Weighted clusters for the transverse-field Ising ferromagnet on the bilayer trellis lattice, J = (−1, −1, −0.2, −0.4), h = 3

Spins 1/2 with Pauli matrices X, Y, Z sit on the infinite bilayer trellis lattice. Its 2D cell has four sites (A1 to A4), and A1(1,0) is A1 shifted by (1,0) cells. Each cell's twelve bonds form four symmetry classes:
class 1, J₁ = −1: A1–A1(1,0), A2–A2(1,0), A3–A3(1,0), A4–A4(1,0) (in a layer, making chains)
class 2, J₂ = −1: A1–A2, A1–A2(1,0), A3–A4, A3–A4(−1,0) (in a layer, making chains)
class 3, J₃ = −0.2: A1–A2(0,1), A3–A4(0,−1) (in a layer, making dimers)
class 4, J₄ = −0.4: A1–A4, A2–A3 (rungs, making dimers)
H = Σ J ZᵢZⱼ − h Σ Xᵢ counts each bond once, with h = 3. Bound the ground-state energy per site, e.

Bounds are rounded outwards (lower ones down, upper ones up), and a tiny safety margin can shift even round values. Unless stated otherwise, gaps and percentages come from the printed numbers.

Let z₁, z₂, z₃, z₄ be the means of ⟨ZZ⟩ over each class and x that of ⟨X⟩ over the sites. Then e = −z₁ − z₂ − 0.1 z₃ − 0.2 z₄ − 3x. A site's X term anticommutes with its half of its bonds, of norm 2.3. Their squares add, so e ≥ −√(3² + 2.3²) ≥ −3.7803.

Any state bounds e from above. These repeat a unit along the given cell vectors, perhaps with commuting or disjoint gates on top, so that interval arithmetic can evaluate them on the infinite lattice.
optimized unit | repeated by | e ≤
four unentangled spins | (1,0) (0,1) | −3.2782
four spins with 12 commuting gates exp(−iθSᶻSᶻ), one a bond, in local axes | (1,0) (0,1) | −3.3066
two 12-site clusters | (2,1) (2,−2) | −3.3057
one 16-site cluster joined by two 4-site gates | (3,−1) (1,1) | −3.3124

For Anderson's cluster bound, spread one cell's total couplings, −4 for z₁, −4 for z₂, −0.4 for z₃, −0.8 for z₄ and −12 for x, over the matching terms in a cluster, to make an operator W. Averaged over its symmetry copies, ⟨W⟩ = 4e in the ground state, so e ≥ λ/4 for its lowest eigenvalue λ. The weights can be tuned, and other terms added with weights that cancel over equivalent places, since neither changes that average. These are five of 38 clusters tried with tuned weights, each the best trade-off of bound and simplicity in its size range, except III, picked as a weaker contrast:
I, A1 with its six neighbours: A1, A2(0,1), A4, A2, A2(1,0), A1(1,0), A1(−1,0)
II, A1 with its six neighbours and two further sites: A1, A2(0,1), A4, A2, A2(1,0), A1(1,0), A1(−1,0), A2(−1,0), A2(2,0)
III, a square with six of its 14 neighbours: A1, A4, A4(1,0), A1(1,0), A2(1,0), A3(1,0), A2(0,1), A3(0,1), A2(1,1), A3(1,1)
IV, A1 with its six neighbours and four further sites: A1, A2(0,1), A4, A2, A2(1,0), A1(1,0), A1(−1,0), A3, A3(1,0), A2(−1,0), A2(2,0)
V, a triangle with its ten neighbours: A1, A2, A2(1,0), A4, A2(0,1), A3, A3(1,0), A1(1,0), A1(−1,0), A2(−1,0), A2(2,0), A1(0,−1), A1(1,−1)

The table has certified lower bounds on e, with the number of free weights in brackets. The gap is from a row's best bound to the best trial state's energy, relative to that energy's magnitude, 3.3124.
cluster | sites | bonds by class | equal weights | tuned weights | added pair terms | added three-site terms | gap | seconds
I | 7 | 3+4+1+1 | −3.5828 | −3.3793 (6) | −3.3787 (10) | −3.3786 (24) | 2.0% | 0.3
II | 9 | 5+6+1+1 | −3.5061 | −3.3569 (9) | −3.3543 (23) | −3.3541 (93) | 1.3% | 8
III | 10 | 4+4+4+5 | −3.5408 | −3.4585 (5) | −3.4580 (14) | −3.4579 (70) | 4.4% | 2
IV | 11 | 6+8+1+3 | −3.4612 | −3.3459 (13) | −3.3411 (48) | not run | 0.87% | 5
V | 13 | 7+8+3+3 | −3.5168 | −3.3403 (16) | −3.3344 (76) | not run | 0.66% | 61
On V, tuned weights close 86% of the gap from −3.5168 and added pair terms 2.9%. The 9 sites of II beat the 10 of III by 0.1038.

Number the sites of IV from 1 to 11. Each row's terms share its weight evenly.
for | terms | equal weight | mean in a ground state of that W | tuned weight
z₁ | 1–6, 1–7 | −4/3 | 0.598 | −1.73
z₁ | 4–5 | −2/3 | 0.645 | −1.08
z₁ | 4–10, 5–11 | −4/3 | 0.525 | −1.22
z₁ | 8–9 | −2/3 | 0.445 | 0.03
z₂ | 1–4, 1–5 | −1 | 0.659 | −2.5
z₂ | 3–8, 3–9 | −1 | 0.407 | 0.03
z₂ | 4–7, 5–6 | −1 | 0.592 | −1.18
z₂ | 6–11, 7–10 | −1 | 0.478 | −0.35
z₃ | 1–2 | −0.4 | 0.263 | −0.4
z₄ | 1–3 | −4/15 | 0.377 | −0.34
z₄ | 4–8, 5–9 | −8/15 | 0.384 | −0.46
x | 1 | −12/11 | 0.584 | −3.53
x | 2 | −12/11 | 0.961 | −0.2
x | 3 | −12/11 | 0.846 | −0.14
x | 4, 5 | −24/11 | 0.609 | −5.17
x | 6, 7 | −24/11 | 0.719 | −1.98
x | 8, 9 | −24/11 | 0.826 | −0.11
x | 10, 11 | −24/11 | 0.808 | −0.87
Equal weights let x be 0.584 on site 1 but 0.961 on the equivalent site 2. Tuning gives these two terms the weights −3.5 and −0.20, and both means become 0.756 in a mixture of the tuned W's lowest states. With these rounded weights, interval Cholesky factorization proves W ≥ −13.3835, so e ≥ −3.3459.

That optimum still tells apart operators that the lattice makes equivalent. Added terms equalize the sets (a) and (b) in turn, each the best of up to four tried, using four of the 35 further free weights.
set | added terms | mean just before its turn | weight
(a) | Z₃Z₆, Z₃Z₇ | 0.432 | 0.19
(a) | Z₄Z₉, Z₅Z₈ | 0.403 | −0.81
(a) | Z₈Z₁₀, Z₉Z₁₁ | 0.461 | 0.62
(b) | Y₃Y₆, Y₃Y₇ | −0.026 | 0.07
(b) | Y₄Y₉, Y₅Y₈ | −0.038 | −0.36
(b) | Y₈Y₁₀, Y₉Y₁₁ | −0.011 | 0.29
The 18 earlier weights are now −1.54, −1.19, −1.23, −0.04, −2.57, −0.01, −1.25, −0.17, −0.4, −0.35, −0.45, −3.43, −0.2, −0.04, −6.02, −1.65, −0.35, −0.31. With this rounding, W ≥ −13.3727, so e ≥ −3.3432, a gain of 0.0027. With unrounded weights, the two steps bring 57% and 43% of the gain. The table's −3.3411 comes from a separate certificate, with all 48 free weights tuned to seven decimals.

The best lower bound is the table's entry for V with added pair terms, whose certificate isn't printed. So −3.3344 ≤ e ≤ −3.3124, which is 0.0342 to 0.0562 below the unentangled state's −3.2782. Quantum Monte Carlo on 800 sites at temperature 1/10 gives an uncertified −3.3131 ± 0.0010.
uncertified mean | optimum of cluster V | best trial state | difference × coefficient in e
z₁ | 0.4777 | 0.5231 | −0.0454
z₂ | 0.4844 | 0.5307 | −0.0463
z₃ | 0.4066 | 0.4710 | −0.0064
z₄ | 0.4229 | 0.4887 | −0.0132
x | 0.7489 | 0.7046 | 0.1329
The last column adds up to 0.0216, which differs from cluster V's gap of 0.0220 as its optimum's means are only approximate.

Retuning cluster IV, without added terms, at other values of h gives these bounds, beside some of its uncertified means:
h | e ≥ | x
0 | −2.3001 | 0.00
1 | −2.4092 | 0.22
2 | −2.7434 | 0.46
4 | −4.1994 | 0.92
5 | −5.1414 | 0.96
7 | −7.0908 | 0.98
Used as a trial state at another h, the original ground state has energy e + (−x)(h − 3), which can't be below that row's bound. Since e ≤ −3.3124, h = 4 gives x ≤ (−4.1994 + 3.3124)/(−1) ≤ 0.887 and h = 2 gives x ≥ (−2.7434 + 3.3124)/1 ≥ 0.569.